The best order of 4 unequal ions in a linear harmonic trap

4 classical particles move on the x axis: 2 of kind A (charge q = 1, trap energy 0.5x²), 1 of kind B (charge q = 3, trap energy 0.5x²) and 1 of kind C (charge q = 6, trap energy 0.5x²). A pair at distance r adds qq′/r. Find the order in the ground state, and enclose its energy E₀.

Bounds, including the cost of other orders, are rounded outwards (lower ones down, upper ones up), and the closest rival's energy down and its slack up. Percentages come from the printed bounds.

Clusters first. Write each trap energy as kx²/2. The k total 4, so Lagrange's identity bounds the trap energy below by Σ_pairs kk′r²/8, and each pair can be minimized alone.
pair | number | energy | best r | minimum
AA | 1 | (1/8)r² + 1/r | 1.587 | 0.9449
AB | 2 | (1/8)r² + 3/r | 2.289 | 1.9656
AC | 2 | (1/8)r² + 6/r | 2.884 | 3.1201
BC | 1 | (1/8)r² + 18/r | 4.16 | 6.4901
So E₀ ≥ 17.60. The sum of a triple's three such pair energies has the minimum (certified as below) AAB 5.209 (×1), AAC 7.519 (×1), BAC 11.709 (×2). Each pair lies in 2 triples, and dividing the total by 2 gives E₀ ≥ 18.07.

In a fixed order each pair energy is convex in x′ − x, so it lies above its tangent at trial positions, a constant force qq′/r². The particles then decouple. With G the net force on one from the others, minimizing kx²/2 − Gx gives E ≥ E_trial − Σ (kx − G)²/(2k) for that whole order. Take BAAC at −2.3, −0.6, 0.3, 2.6. For each later particle, a row gives the distance, the pair energy and the force on that particle.
B₁ | 1.7, 1.765, 1.038 | 2.6, 1.154, 0.444 | 4.9, 3.673, 0.75
A₂ | 0.9, 1.111, 1.235 | 3.2, 1.875, 0.586
A₃ | 2.3, 2.609, 1.134
particle | G | kx | slack
B₁ | −2.232 | −2.3 | 0.0023
A₂ | −0.783 | −0.6 | 0.017
A₃ | 0.545 | 0.3 | 0.030
C₄ | 2.47 | 2.6 | 0.0085
The rows' pair energies sum to 6.592 + 2.986 + 2.609, and the trap adds 6.250. The minimum for BAAC is therefore in [18.379, 18.437].

trial for BAAC | lower | upper | gap/E₀
equal spacing 1.6 from −2.4, matched to the equilibrium | 14.8 | 19.3 | 24%
equilibrium rounded to 0.1 | 18.379 | 18.437 | 0.31%
equilibrium rounded to 0.01 | 18.42741 | 18.42839 | 0.0053%
equilibrium rounded to 0.001 | 18.4282252 | 18.4282282 | 1.6×10⁻⁵%
Measured from the final upper bound, the cluster bounds leave 4.5% and 1.9%.

The closest rival, ABAC, taken at −2.2, −1, 0.5, 2.7, has the unbalanced forces −0.27, 0.435, −0.269, 0.104, so it can't go below its energy less its slack, 20.376 − 0.173 = 20.203. Certifying all 6 orders (up to reflection) at their equilibria, in interval arithmetic, took under 0.01 s.
rank | order | spacings | E, at least
1 | BAAC | 1.67, 0.95, 2.23 | 18.4282276
2 | ABAC | 1.27, 1.42, 2.27 | 20.35
3 | AABC | 0.93, 1.26, 2.78 | 20.99
4 | ACAB | 1.60, 1.81, 1.71 | 22.18
5 | AACB | 0.93, 1.65, 2.58 | 22.98
6 | ABCA | 1.22, 2.40, 1.56 | 24.57
The first equilibrium's energy is at most 18.4282277. So 18.4282276 ≤ E₀ ≤ 18.4282277, and the ground state is BAAC. Any inequivalent order costs at least 1.9 more, about 10% of E₀.